Building the Kantorovich potential of five electrons on 9 sites of a simple cubic lattice

A finite lattice model has five electrons, at most one per site. The sites are A (0,0,0), B (1,0,0), C (0,1,0), D (1,1,0), E (0,0,1), F (1,0,1), G (0,1,1), H (1,1,1), J (1,0,2). The Coulomb pair energy 60/r is rounded to w = 60, 42, 35, 30, 27, 24 at squared distances r² = 1, 2, 3, 4, 5, 6. The mean occupations are ρ = A 0.85, B 0.5, C 0.85, D 0.75, E 0.35, F 0.75, G 0.2, H 0.5, J 0.25. A plan is a mixture of configurations (lists of occupied sites) with these means, and V is the least mean repulsion of any plan. No quantum state with these occupations has less.

The pair energies are
   B  C  D  E  F  G  H  J
A 60 60 42 60 42 42 35 27
B    42 60 42 60 35 42 30
C       60 42 35 60 42 24
D          35 42 42 60 27
E             60 60 42 42
F                42 60 60
G                   60 35
H                      42

Given any potential u on the sites, call a configuration's repulsion minus its sum of u its net energy. If c is the lowest of the 126 net energies, averaging gives V ≥ c + Σ u_i ρ_i. Start from the Hartree potential Σ_{j≠i} w_ij ρ_j, rounded: u = A 198, B 227, C 197, D 206, E 222, F 201, G 227, H 214, J 166. The lowest is BDEGJ, with c = 408 − 227 − 206 − 222 − 227 − 166 = −640, so V ≥ −640 + 1026.1 = 386.1.

If every lowest configuration has at most k electrons in a set S, but ρ(S) > k, raising u on S by δ gains δ(ρ(S) − k), until a fuller configuration ties. Each step scans many sets for an S with a large gain. It lists the configurations that are lowest, then one that ties with them soonest and its present net energy.
1. S = ACDEF has ρ = 3.55 but gets 2 from BDEGJ. BCDEJ has 3 there, at 404 − 227 − 197 − 206 − 222 − 166 = −614, so δ = 26. Now u = (224, 227, 223, 232, 248, 227, 227, 214, 166), c = −692, V ≥ 426.4.
2. S = ABCDFHJ has ρ = 4.45 but gets at most 4 from BCDEJ, BDEGJ. ACDFJ has 5 there, at 419 − 224 − 223 − 232 − 227 − 166 = −653, so δ = 39. Now u = (263, 266, 262, 271, 248, 266, 227, 253, 205), c = −848, V ≥ 443.95.
3. S = ABDEFGH has ρ = 3.9 but gets 3 from ACDFJ, BCDEJ. ABDFG has 5 there, at 467 − 263 − 266 − 271 − 266 − 227 = −826, so δ = 22/2 = 11. Now u = (274, 277, 262, 282, 259, 277, 238, 264, 205), c = −881, V ≥ 453.85.
4. S = ACEG has ρ = 2.25 but gets 2 from ABDFG, ACDFH, ACDFJ, BCDEJ. ACDEF has 3 there, at 478 − 274 − 262 − 282 − 259 − 277 = −876, so δ = 5. Now u = (279, 277, 267, 282, 264, 277, 243, 264, 205), c = −891, V ≥ 455.1.
5. S = ABCEGH has ρ = 3.25 but gets at most 3 from ABDFG, ACDEF, ACDFH, ACDFJ, BCDEJ. ABCHJ has 4 there, at 404 − 279 − 277 − 267 − 264 − 205 = −888, so δ = 3. Now u = (282, 280, 270, 282, 267, 277, 246, 267, 205), c = −900, V ≥ 455.85.
6. S = CG has ρ = 1.05 but gets at most 1 from ABCHJ, ABDEH, ABDFG, ACDEF, ACDFH, BCDEJ. ACDFG has 2 there, at 467 − 282 − 270 − 282 − 277 − 246 = −890, so δ = 10. Now u = (282, 280, 280, 282, 267, 277, 256, 267, 205), c = −910, V ≥ 456.35.
7. S = BCF has ρ = 2.1 but gets 2 from ABCHJ, ABDFG, ACDEF, ACDFG, ACDFH, BCDEJ. ABCFH has 3 there, at 478 − 282 − 280 − 280 − 277 − 267 = −908, so δ = 2. Now u = (282, 282, 282, 282, 267, 279, 256, 267, 205), c = −914, V ≥ 456.55.
8. S = EGH has ρ = 1.05 but gets 1 from ABCFH, ABCHJ, ABDFG, ACDEF, ACDFG, ACDFH, BCDEF, BCDEJ. ABCEH has 2 there, at 467 − 282 − 282 − 282 − 267 − 267 = −913, so δ = 1. Now u = (282, 282, 282, 282, 268, 279, 257, 268, 205), c = −915, V ≥ 456.6.

The lowest configurations can now be mixed into ρ, and such a plan attains the bound:
probability | configuration | repulsion | sum of u
0.25 | ACDFH | 60 + 42 + 42 + 35 + 60 + 35 + 42 + 42 + 60 + 60 = 478 | 1393
0.2 | ABCHJ | 60 + 60 + 35 + 27 + 42 + 42 + 30 + 42 + 24 + 42 = 404 | 1319
0.2 | ACDEF | 60 + 42 + 60 + 42 + 60 + 42 + 35 + 35 + 42 + 60 = 478 | 1393
0.15 | ABDFG | 60 + 42 + 42 + 42 + 60 + 60 + 35 + 42 + 42 + 42 = 467 | 1382
0.1 | BCDEF | 42 + 60 + 42 + 60 + 60 + 42 + 35 + 35 + 42 + 60 = 478 | 1393
0.05 | ACDFG | 60 + 42 + 42 + 42 + 60 + 35 + 60 + 42 + 42 + 42 = 467 | 1382
0.05 | BCEHJ | 42 + 42 + 42 + 30 + 42 + 42 + 24 + 42 + 42 + 42 = 390 | 1305
Hence V = 0.25·478 + 0.2·404 + 0.2·478 + 0.15·467 + 0.1·478 + 0.05·467 + 0.05·390 = 456.6, which is 56.26 below the mean field, Σ_{i<j} w_ij ρ_i ρ_j = 512.86. Relative to that 56.26, the gap was 125% initially, 22% after step 2, 2.7% after step 4, 0.44% after step 6 and 0.089% after step 7.

Since c doesn't depend on ρ, the same u is a tangent bound for every other density:
charge moved | tangent bound | exact | an optimal plan
0.1 from B to A | 456.6 + 0.1·0 = 456.6 | 456.6 | 0.3 ACDEF + 0.25 ACDFH + 0.2 ABCHJ + 0.15 ABDFG + 0.05 ACDFG + 0.05 BCEHJ
0.1 from E to H | 456.6 + 0.1·0 = 456.6 | 456.6 | 0.35 ACDFH + 0.2 ABCHJ + 0.15 ABDFG + 0.1 ACDEF + 0.1 BCDEF + 0.05 ACDFG + 0.05 BCEHJ
0.25 from C to B | 456.6 + 0.25·0 = 456.6 | 459.55 | 0.2 ABDFG + 0.15 ABCFH + 0.15 ABDEH + 0.15 ACDFJ + 0.15 BCDEF + 0.1 ABCHJ + 0.05 ACDFH + 0.05 ADEFH
0.5 from B to J | 456.6 − 0.5·77 = 418.1 | 430.15 | 0.3 ACDFJ + 0.15 ADFGJ + 0.15 CDEHJ + 0.1 ACDFH + 0.1 ACEFH + 0.1 ACEHJ + 0.05 ACDFG + 0.05 ACFHJ